An exciton in an anisotropic sheet

The reduced masses along x and y are 1 and 20. In effective atomic units H = ½p_x² + 0.025p_y² − 1/r. Enclose E, the lowest level with odd parity under x → −x and even parity under y → −y, in the 2D continuum.

Bounds are rounded outwards (lower ones down, upper ones up). Gaps and percentages come from the printed numbers.

Lowering every inverse mass to 0.05 leaves a Coulomb level with n = 3/2, so E ≥ −1/(2·0.05·1.5²) ≥ −4.4445. The kinetic energy contains 0.025(p_x² + p_y²) and 0.475p_x². Each can take part of the charge, as a Coulomb problem in 2 and 1 dimensions with n ≥ 3/2 and 1. Shares in the ratio 0.1125 : 0.95 give E ≥ −1/2.125 ≥ −0.4706. From above, the trial function r e^(−λr) with n, abs(m) = 3/2, 1 has ⟨H⟩ = 0.38125λ² − (2/3)λ, and λ = 0.87 gives E ≤ −0.2914.

To prove E ≥ ε, show that H − ε has no negative eigenvalue. For a share t of the kinetic energy, write H − ε = [t(p² + λ²)/2 − 1/r] + W. The bracket is diagonal in the Sturmians, which are Coulomb functions with the common exponent λ and ⟨1/r⟩ = 1. Its entries are tλn − 1, with n = radial nodes + |m| + ½, so only the first few are negative. W is a sum of squares ‖Xψ‖². Projecting each Xψ on a few Sturmians can only lower it, and leaves a finite matrix (Bazley–Fox).

Take t = 0.05, λ = 4.3 and ε = −0.4623, so that W = 0.475p_x² + 0.00005. Drop the last term, which is positive. Let c₁ to c₉ be ψ's coefficients on (n, abs(m)) = (3/2, 1), (5/2, 1), (7/2, 1), (7/2, 3), (9/2, 1), (9/2, 3), (11/2, 1), (11/2, 3), (11/2, 5). The bracket is nonnegative on all others, and on these it gives
  −0.6775c₁² − 0.4625c₂² − 0.2475c₃² − 0.2475c₄² − 0.0325c₅² − 0.0325c₆² + 0.1825c₇² + 0.1825c₈² + 0.1825c₉².
Projected on n ≤ 9/2, the term in p_x² adds
  2.276(c₁ + (25√3/78)c₂ − (7√6/312)c₃ − 0.4966c₄ − (3√10/104)c₅ − (3√70/104)c₆ − (√15/78)c₇ − (√70/78)c₈)²
  + 2.946(c₂ + (9√2/20)c₃ + (√30/100)c₄ − (3√30/100)c₅ − 0.4347c₆ − (√5/25)c₇ − (√210/75)c₈)²
  + 3.447(c₃ + (√15/45)c₄ + (7√15/45)c₅ + (√105/135)c₆ − (2√10/45)c₇ − 0.3036c₈)²
  + 2.780(c₄ + (3√7/49)c₆ − (2√7/49)c₈ − (6√35/49)c₉)²
  + 3.574(c₅ + (√7/21)c₆ + (√6/3)c₇ + (2√7/21)c₈)²
  + 1.459(c₆ + (1/2)c₈ + (√5/10)c₉)²
  + 1.021(c₇)²
  + 1.021(c₈)²
  + 1.021(c₉)².
The sum has the diagonal 1.60, 3.18, 4.40, 3.13, 4.89, 2.27, 3.68, 2.28, 2.74. Eliminating c₉ down to c₁ gives the pivots 2.74, 2.23, 3.28, 1.80, 2.65, 1.38, 1.86, 0.965, 0.022. With no negative pivots, E ≥ −0.4623.

Now every square is projected on n ≤ N + 1 and abs(m) ≤ max abs(m) + 1. The upper bound is Rayleigh–Ritz's on n ≤ N, with its own λ, and both are checked in interval arithmetic.
N | max abs(m) | functions | λ | t | lower | upper | gap/binding | seconds, given λ
3/2 | 1 | 1 | 4.5 | 0.05 | −0.51 | −0.291 | 0.59 | 0.03
5/2 | 2 | 2 | 4.5 | 0.047 | −0.49 | −0.291 | 0.54 | 0.03
7/2 | 3 | 4 | 3.5 | 0.049 | −0.458 | −0.340 | 0.32 | 0.04
11/2 | 5 | 9 | 3 | 0.049 | −0.398 | −0.358 | 0.11 | 0.04
15/2 | 7 | 16 | 3 | 0.049 | −0.3780 | −0.3658 | 0.033 | 0.04
21/2 | 10 | 30 | 3 | 0.049 | −0.3721 | −0.3690 | 0.0084 | 0.04
29/2 | 11 | 54 | 4 | 0.046 | −0.37121 | −0.37028 | 0.0025 | 0.05
41/2 | 13 | 98 | 4 | 0.046 | −0.37088 | −0.37062 | 7.0e-4 | 0.06
57/2 | 16 | 168 | 4 | 0.046 | −0.370811 | −0.370727 | 2.3e-4 | 0.1
81/2 | 20 | 310 | 4 | 0.046 | −0.3707820 | −0.3707725 | 2.6e-5 | 0.2
113/2 | 25 | 572 | 5 | 0.029 | −0.37077850 | −0.37077808 | 1.1e-6 | 0.7
The binding energy obeys 0.37077808 ≤ −E ≤ 0.37077850, and relative gaps use its lower end. The earlier lower bounds fall short of the best upper one by 1100% (heaviest mass), 27% (split charge) and 25% (the worked projection).

At N = 81/2 and ε = −0.3707820, W = 0.477p_x² + 0.002p_y² + 0.002782. Without the term in p_x², the bound is −4.8; without p_y², the bound is −0.3741.

Keeping only the lowest angular momenta, at N = 81/2 and the same λ, with t searched afresh:
max abs(m) | its weight in ψ at N = 113/2 (uncertified) | lower | upper
1 | 0.7348 | −0.442 | −0.291
3 | 0.1957 | −0.396 | −0.341
5 | 0.0508 | −0.3797 | −0.360
7 | 0.0135 | −0.3737 | −0.3669
9 | 0.0037 | −0.37171 | −0.3694

The best Ritz function's moments (uncertified), with the first trial's in brackets, are ⟨1/r⟩ ≈ 0.742 (0.580), ⟨x²⟩ ≈ 4.34 (4.95), ⟨y²⟩ ≈ 0.178 (1.65), ⟨p_x²⟩ ≈ 0.663 (0.568) and ⟨p_y²⟩ ≈ 1.57 (0.189).

Other levels, bounded the same way:
sector | level | lower | upper | level − E ≥ | ≤
even in x, even in y | 1 | −7.2339 | −7.2244 | −6.8632 | −6.8536
even in x, odd in y | 1 | −1.56671 | −1.56668 | −1.19594 | −1.19590
odd in x, odd in y | 1 | −0.23917 | −0.23916 | 0.13160 | 0.13162

The sector's lowest level of H + gp_y² is concave in g, and its slope is the mean ⟨p_y²⟩. So the chords between lower bounds at ±g and E ≤ −0.37077808 enclose that mean.
g | lower at g | lower at −g | mean ≥ | ≤
0.007 | −0.36082066 | −0.38324249 | 1.42 | 1.79
0.0008 | −0.36953609 | −0.37205263 | 1.552 | 1.594
0.00008 | −0.37065286 | −0.37090445 | 1.565 | 1.580